Stark shift of 2-methyloxetane at 60 kV/cm

Treat 2-methyloxetane (SMILES CC1CCO1) as a rigid rotor with principal axes a, b and c, ignoring nuclear spin. Its calculated dipole (B3LYP/def2-SVPD) is 0.04 D along the a axis, 1.91 D along the b axis and 0.06 D along the c axis. With no angular momentum about the field, a state is a function of the field's direction n = (x, y, z) in the frame (a, b, c). In GHz, with its rounded rotational constants, a coupling of 0.5034 per D·kV/cm and L = −i n×∇ on the unit sphere,

H = 9.93 L_x² + 4.56 L_y² + 3.64 L_z² − 1.2x − 57.7y − 1.8z.

Bound its lowest eigenvalue E, and how well 60 kV/cm orients the dipole. All claims are about this model, not about experiment.

Bounds, including derived ones and any figure marked "at least", are rounded outwards (lower ones down, upper ones up), and the field term's minimum is rounded down. Gaps and percentages come from the printed bounds.

The field term alone gives E ≥ −57.7406. To use the kinetic energy, take Barta's bound E ≥ min Hψ/ψ with ψ = exp(k·n). The linear part of this local energy is (8.2k_x − 1.2)x + (13.57k_y − 57.7)y + (14.49k_z − 1.8)z, and the rest is −9.93(n×k)_x² − 4.56(n×k)_y² − 3.64(n×k)_z². Cancelling the linear part, with k ≈ (0.146, 4.25, 0.124), proves E ≥ −180, worse than before. The better choice k = (0, 1.53, 0.047) has

Hψ/ψ ≈ −1.2x − 36.938y − 1.119z − 8.531x² − 0.022y² + 1.428yz − 23.245z².

Add 23.29(x² + y² + z² − 1), which is zero, and complete the squares:

14.76(x − 0.04065)² + 23.27(y + 0.03069z − 0.7937)² + 0.02295(z + 0.3182)² − 37.976.

Done in exact fractions, this gives E ≥ −37.98.

From above, k = (0.05, 2.05, 0.06) has |⟨n⟩| = coth 2|k| − 1/(2|k|) = 0.756821, with |k| = 2.05149, and energy (0.756821/2.05149)(4.1·0.05² + 6.785·2.05² + 7.245·0.06² − 1.2·0.05 − 57.7·2.05 − 1.8·0.06). Hence E ≤ −33.16.

For a convergent ladder, keep the spherical harmonics up to J, and within the rest replace the field term by its minimum, about −57.7406. That lowers H and leaves only shell J + 1 coupled; higher shells lie above 3.64(J + 2)(J + 3) − 57.7406. At J = 0 the coupled levels solve E = −1.2²/[3(−49.54 − E)] − 57.7²/[3(−44.17 − E)] − 1.8²/[3(−43.25 − E)], and the bound is the least of all these.

J | lower | Ritz (upper) | gap/|E| | time
0 | −63 | 0 | 188% | 5 ms
1 | −47 | −27 | 60% | 5 ms
2 | −35.2 | −32.7 | 7.4% | 6 ms
3 | −33.62 | −33.50 | 0.36% | 6 ms
4 | −33.5687 | −33.5651 | 0.011% | 8 ms
5 | −33.567450 | −33.567375 | 0.00022% | 8 ms
6 | −33.567430 | −33.567428 | 6.0×10⁻⁶% | 10 ms

So the exponentials miss E by 13% from below and 1.2% from above, and the ladder passes them at J = 2 and J = 3. Second-order perturbation theory, −(1.2²/8.2 + 57.7²/13.57 + 1.8²/14.49)/3 = −81.9, is too low by at least 48. Harmonic libration about the field, with quanta 20.50 and 33.86, gives half their sum less 57.7406, or −30.56, too high by at least 3.0. Taken alone, the dipole along a gives [−0.058234, −0.058233], the dipole along b gives [−33.536, −33.535] and the dipole along c gives [−0.074263, −0.074262]; their sum is too low by at least 0.10.

E is concave in the field, and its slope against the relative field is −√(1.2² + 57.7² + 1.8²)⟨cos⟩, for the angle between dipole and field. At 59.4 and 60.6 kV/cm it is at least −33.12761 and −34.00797, against at most −33.56742 midway. So (−33.12761 + 33.56742)/0.01 ≤ √(1.2² + 57.7² + 1.8²)⟨cos⟩ ≤ (−33.56742 + 34.00797)/0.01, and for 2-methyloxetane ⟨cos⟩ lies in [0.7617, 0.7630]. The last Ritz state has ⟨n⟩ = (0.019, 0.762, 0.023), uncertified, for a dipole along (0.021, 0.999, 0.031). The next eigenvalue of this H, 8.2 above E without a field, lies in [−13.54378, −13.54375] by the last row's matrices, which is 20.0236 to 20.0237 above it.

Gaps and ratios use the printed bounds unless stated. Intermediate decimals and uncertified values are each rounded from full precision. The comparisons with E use the table's best bounds, which are tighter than the worked exponentials'.